Be³⁺ in a spherical cavity: hypervirial bounds

In atomic units, H = −½∇² − 4/r acts in the 3D continuum region r < 4, with ψ = 0 at r = 4. Use moments of the density to locate E, the lowest level with ℓ = 3, and its force on the wall at r = R = 4, meaning −∂E/∂R at fixed potential. Levels are counted within that sector.

Bounds, including intermediate ones, are rounded outwards (lower ones down, upper ones up). Gaps come from the printed numbers.

With r = 4x and e = 32E, u = r × (radial function) obeys −u″ + Qu = eu, where Q = 12/x² − 32/x. Let ∫u² dx = 1 and w = u′(1)². For g(0) = 0, the commutator with g∂ + ∂g gives ⟨Dg⟩ = g(1)w, where Dg = ½g‴ + 2(e − Q)g′ − Q′g. So
  g = x: w = 2e + 32⟨1/x⟩
  g = x²: w = 4e⟨x⟩ − 24⟨1/x⟩ + 96
  g = x³: w = 6e⟨x²⟩ − 45 + 160⟨x⟩
  g = x⁴: w = 8e⟨x³⟩ − 60⟨x⟩ + 224⟨x²⟩
  g = x⁵: w = 10e⟨x⁴⟩ − 66⟨x²⟩ + 288⟨x³⟩
  g = x⁶: w = 12e⟨x⁵⟩ − 60⟨x³⟩ + 352⟨x⁴⟩
  g = x⁷: w = 14e⟨x⁶⟩ − 39⟨x⁴⟩ + 416⟨x⁵⟩
  g = x⁸: w = 16e⟨x⁷⟩ + 480⟨x⁶⟩
If Dg > 0 inside and g(1) ≤ 0, the two sides have opposite signs, so no level has that e. Dg is linear in e, so checking two energies excludes all between. The windows below are placed knowing the levels, from local-energy bounds.

Removing the wall at r = 4 lowers every level, to the Coulomb level n = 3 + 1 = 4, so E ≥ −4²/(2·4²) = −0.5000. The search therefore starts at e = −16.

g = x − 4x² + 26x³ − 66x⁴ + 62x⁵ − 19x⁶ has g(1) = 0 and
  x·Dg = e(2x − 16x² + 156x³ − 528x⁴ + 620x⁵ − 228x⁶) + 128 − 1554x + 8120x² − 18876x³ + 18996x⁴ − 6688x⁵.
At e = −16 that is 128 − 1586x + 8376x² − 21372x³ + 27444x⁴ − 16608x⁵ + 3648x⁶, which stays above 10 on 0 < x < 1, coming closest near x = 0.55.
At e = −10 that is 128 − 1574x + 8280x² − 20436x³ + 24276x⁴ − 12888x⁵ + 2280x⁶, which stays above 0.37 on 0 < x < 1, coming closest near x = 0.62.
This excludes −16 ≤ e ≤ −10.

g = 10x − 100x² + 442x³ − 988x⁴ + 1150x⁵ − 667x⁶ + 153x⁷ has g(1) = 0 and
  x·Dg = e(20x − 400x² + 2652x³ − 7904x⁴ + 11500x⁵ − 8004x⁶ + 2142x⁷) + 2720 − 29490x + 130000x² − 297212x³ + 371220x⁴ − 240751x⁵ + 63648x⁶.
At e = −10 that is 2720 − 29690x + 134000x² − 323732x³ + 450260x⁴ − 355751x⁵ + 143688x⁶ − 21420x⁷, which stays above 1 on 0 < x < 1, coming closest near x = 0.87.
At e = −5 that is 2720 − 29590x + 132000x² − 310472x³ + 410740x⁴ − 298251x⁵ + 103668x⁶ − 10710x⁷, which stays above 0.48 on 0 < x < 1, coming closest near x = 0.64.
This excludes −10 ≤ e ≤ −5.

g = 2x − 36x² + 294x³ − 1228x⁴ + 2694x⁵ − 3143x⁶ + 1848x⁷ − 431x⁸ has g(1) = 0 and
  x·Dg = e(4x − 144x² + 1764x³ − 9824x⁴ + 26940x⁵ − 37716x⁶ + 25872x⁷ − 6896x⁸) + 928 − 16686x + 120720x² − 452876x³ + 964452x⁴ − 1178408x⁵ + 768768x⁶ − 206880x⁷.
At e = 10 that is 928 − 16646x + 119280x² − 435236x³ + 866212x⁴ − 909008x⁵ + 391608x⁶ + 51840x⁷ − 68960x⁸, which stays above 0.16 on 0 < x < 1, coming closest near x = 0.75.
At e = 20 that is 928 − 16606x + 117840x² − 417596x³ + 767972x⁴ − 639608x⁵ + 14448x⁶ + 310560x⁷ − 137920x⁸, which stays above 1.1 on 0 < x < 1, coming closest near x = 0.42.
This excludes 10 ≤ e ≤ 20.

Local-energy bounds show that the lowest level is the only one between e = −5 and 10, with the next Δ ≈ 49.0 higher. For each degree of g, linear programs extend chains of excluded windows inwards from those two values until the steps become small, each aimed part of the way to the known level and checked exactly. On what is left, any g with g(1) = 1 puts w between the extremes of Dg.
degree | new windows | e ≥ | e ≤ | gap/Δ | w ≥ | w ≤ | seconds
4 | 0 | −5 | 10 | 0.31 | 43 | 78 | 0.06
6 | 0 | −5 | 10 | 0.31 | 43 | 78 | 0.09
8 | 10 | −3.3 | 0.0 | 0.067 | 47.3 | 54.6 | 0.3
10 | 11 | −2.46 | −1.94 | 0.011 | 49.2 | 50.4 | 0.4
12 | 13 | −2.162 | −2.117 | 9.2e-4 | 49.909 | 50.009 | 0.5
14 | 13 | −2.1518 | −2.1505 | 2.7e-5 | 49.9310 | 49.9337 | 0.8
The best of these give −0.067244 ≤ E ≤ −0.067203, and the force w/(2R³) = w/128 lies between 0.390085 and 0.390108.

The eigenfunction has e ≈ −2.15, ⟨1/x⟩ ≈ 1.695, ⟨x⟩ ≈ 0.6266 and ⟨x²⟩ ≈ 0.4125 (uncertified), so the first relation reads w ≈ −4.30 + 54.24 ≈ 49.9.